Error bounds on the dipole moment μ_z of 2-pyrrolidone

2-Pyrrolidone, C₄H₇NO, has the SMILES O=C1CCCN1, whose order numbers its heavy atoms. The conformer taken has these (x, y, z) in Å: O1 (−0.01, 0.01, −2.60), C2 (−0.01, 0.04, −1.39), C3 (0.12, −1.15, −0.42), C4 (−0.24, −0.57, 0.96), C5 (0.09, 0.94, 0.82), N6 (−0.10, 1.16, −0.61), H on C3 (−0.51, −1.98, −0.74), H on C3 (1.16, −1.50, −0.46), H on C4 (−1.31, −0.70, 1.15), H on C4 (0.31, −1.03, 1.78), H on C5 (1.12, 1.16, 1.13), H on C5 (−0.59, 1.56, 1.42), H on N6 (−0.03, 2.08, −1.04). Ĥ is the Coulomb Hamiltonian of 34 electrons (12 more are frozen) in 18 orbitals: 7a² 8a² 9a² 10a² 11a² 12a² 13a² 14a² 15a² 16a² 17a² 18a² 19a² 20a² 21a² 22a² 23a² of Hartree–Fock (RHF) in cc-pVDZ, and the lowest of the 14 virtual combinations closest to the STO-3G space. Its rounded integrals define a finite-basis problem, not the continuum one. Energies are in mEh, with totals counted from E(RHF) = −284.901 Eh. The Fock levels are 7a −1375 (57% on O1), 8a −1244 (41% on N6), 9a −1055 (28% on C4), 10a −970 (26% on C5), 11a −832 (32% on H), 12a −784 (36% on N6), 13a −685 (22% on C5), 14a −672 (23% on H), 15a −617 (30% on O1), 16a −585 (41% on H), 17a −569 (35% on O1), 18a −556, 19a −549 (35% on C4), 20a −502 (32% on C4), 21a −480 (39% on H), 22a −404 (64% on O1), 23a −385 (54% on N6) and 24a 290 (59% on C2). Percentages are uncertified weights of orbitals on atoms (all H together) and, below, of vectors in excitations i → a of the RHF determinant (only the largest are listed).

ψ is the lowest of 171 ¹A states (in C₁), and A is the dipole moment μ_z, Σqz over all charges q, about the centre of nuclear charge (in D). Operators are projected on these states. Enclose ⟨A⟩ in ψ from the means E, a and standard deviations σ, Δ of Ĥ, A in trial states φ: the normalized Møller–Plesset wavefunctions through a given order. A sharp floor under the second level may be used. Bounds are rounded outwards. Widths are taken from the printed bounds; other table entries, intermediate steps and diagnostics use unrounded values.

As an exception, ratios quoted in the text come from the printed numbers. Bounds on sin θ and the margin after ± are rounded up, and the worst-case cos θ down.

The one-electron matrix of A has the rounded eigenvalues −9.72, −8.37, −7.45, −7.18, −6.61, −3.66, −2.32, −0.2, 0.53, 0.63, 1.57, 2.14, 2.63, 4.22, 7.66, 9.77, 10.01, 11.64, and the frozen electrons add 3.55. Filling the unrounded ones from either end with 17 pairs gives A₋ = −9.2 ≤ A ≤ A₊ = 33.6. Shell by shell, RHF gives 3.545 (frozen electrons) + 2×7.526 (7a) + 2×0.689 (8a) − 2×2.781 (9a) − 2×2.627 (10a) − 2×4.197 (11a) + 2×0.823 (12a) − 2×1.163 (13a) − 2×0.919 (14a) + 2×2.880 (15a) − 2×2.991 (16a) + 2×3.698 (17a) + 2×0.206 (18a) − 2×4.048 (19a) − 2×4.667 (20a) − 2×0.689 (21a) + 2×6.135 (22a) + 2×2.463 (23a) ≈ 4.22. The determinant's Δ² = 2×2.34² (23a → 24a) + 2×1.11² (21a → 24a) + 2×0.830² (22a → 24a) + 2×0.696² (18a → 24a) + 2×0.458² (19a → 24a) + … ≈ 4.04², and its σ² = 154² is 17% 23a² → 24a², 12% 18a 21a → 24a² and 12% 18a² → 24a². The second ¹A level (81% 22a → 24a), rounded down, is β = 257. A verified Cholesky factorization of Ĥ − β plus a rank-one term proves that only ψ lies below it (this step needs the whole matrix, and is not timed below).

Write ψ = φ cos θ + χ sin θ, with χ ⊥ φ. Any admixture of levels above β adds to the spread of φ's energy, so (Temple, Eckart) tan θ ≤ σ/(β − E), which for order 1 is 44.41/(257 + 17.8): at worst, sin θ = 0.1596 and cos θ = 0.9871. If B ⪰ 0 has mean b in φ, Cauchy–Schwarz gives ⟨B⟩ ≥ ⟨ψ|B|φ⟩²/b ≥ (b cos θ − Δ sin θ)²/b for a positive bracket (Weinhold). Here a = 4.19 and Δ = 3.823. For B = A + 9.2 the bracket is 13.39×0.9871 − 3.823×0.1596 = 12.61, so ⟨A⟩ ≥ −9.2 + 12.61²/13.39 ≈ 2.6. For B = 33.6 − A the bracket is 29.41×0.9871 − 3.823×0.1596 = 28.42, so ⟨A⟩ ≤ 33.6 − 28.42²/29.41 ≈ 6.2. Without Δ, the bound a ± (A₊ − A₋) sin θ = 4.19 ± 6.83 is 3.8 times as wide.

The same steps for each trial state, with the milliseconds taken to find it, give:
φ | dimension | ms | E | σ | a | Δ | sin θ ≤ | lower | upper
RHF | 1 | <0.1 | 0.0 | 154 | 4.22 | 4.04 | 0.515 | −2.6 | 15.5
order 1 | 171 | 0.1 | −17.8 | 44.4 | 4.19 | 3.82 | 0.160 | 2.6 | 6.2
order 2 | 171 | 0.2 | −19.7 | 17.8 | 4.05 | 3.82 | 0.0643 | 3.5 | 4.7
order 3 | 171 | 0.2 | −20.1 | 7.69 | 3.97 | 3.83 | 0.0278 | 3.74 | 4.21
order 4 | 171 | 0.2 | −20.1 | 3.39 | 3.92 | 3.83 | 0.0123 | 3.82 | 4.03
order 6 | 171 | 0.3 | −20.2 | 0.642 | 3.892 | 3.82 | 0.00232 | 3.874 | 3.910
order 8 | 171 | 0.4 | −20.2 | 0.111 | 3.8858 | 3.82 | 0.000400 | 3.8827 | 3.8889

The RHF value, 4.22376, is first excluded by order 3, and order 8 proves that correlation in this space lowers ⟨A⟩ by 0.3348 to 0.3411 D. ⟨A⟩ is positive, as order 1 is the first to prove. The width at order 8 is 1.8% of 0.339, the distance from RHF's 4.224 to the uncertified true 3.885.

Diagonalization (uncertified) gives E₀ = −20.15 and ⟨A⟩ = 3.88459, and locates the slack. For some of the trial states, the table compares the bound on sin θ that an exact E₀ would allow with the true value, and then shows what the error χ is made of and how much it changes ⟨A⟩:
φ | E − E₀ | Eckart's √((E − E₀)/(β − E₀)) | true sin θ | χ | unsigned cosine of χ and (A − a)φ | linear term, sin 2θ ⟨χ, Aφ⟩ | ⟨A⟩ − a
order 1 | 2.4 | 0.094 | 0.059 | 55% doubles | 0.65 | −0.29 | −0.30
order 2 | 0.45 | 0.041 | 0.028 | 56% singles | 0.78 | −0.16 | −0.17
order 3 | 0.090 | 0.019 | 0.013 | 59% singles | 0.83 | −0.081 | −0.081
order 4 | 0.018 | 0.0081 | 0.0057 | 60% singles | 0.86 | −0.038 | −0.038
order 6 | 0.00064 | 0.0016 | 0.0011 | 60% singles | 0.88 | −0.0074 | −0.0074

At order 2, the bound on sin θ is 2.3 times the truth: it allows for an error only 277 above E₀, while the root-mean-square excitation is 642.

With order 8's sin θ ≤ 0.000400, other observables are bounded too:
observable | range | RHF | a | Δ | lower | upper
dipole moment μ_x, Σqx over all charges q, about the centre of nuclear charge (in D) | [−9.2, 8.6] | 0.3121 | 0.2984 | 2.28 | 0.2965 | 0.3003
dipole moment μ_y, Σqy over all charges q, about the centre of nuclear charge (in D) | [−16.7, 16.7] | 0.6688 | 0.6962 | 2.69 | 0.6940 | 0.6984

Varying O1–C2 (moving its two sides rigidly), with new orbitals, order 8 gives:
O1–C2 | β − E | σ | sin θ ≤ | range | a | Δ | lower | upper
1.10 Å | 324 | 0.0615 | 0.000190 | [−9.4, 32.5] | 3.0076 | 3.57 | 3.0062 | 3.0090
1.21 Å | 277 | 0.111 | 0.000400 | [−9.2, 33.6] | 3.8858 | 3.82 | 3.8827 | 3.8889
1.40 Å | 228 | 0.211 | 0.000929 | [−9.5, 34.7] | 5.258 | 4.19 | 5.250 | 5.267
1.60 Å | 234 | 0.0789 | 0.000338 | [−10.7, 34.7] | 6.6369 | 4.09 | 6.6341 | 6.6397
1.90 Å | 241 | 0.140 | 0.000581 | [−14.1, 33.3] | 6.8783 | 2.97 | 6.8748 | 6.8818

So ⟨A⟩ rises at each step from 1.10 Å to 1.90 Å.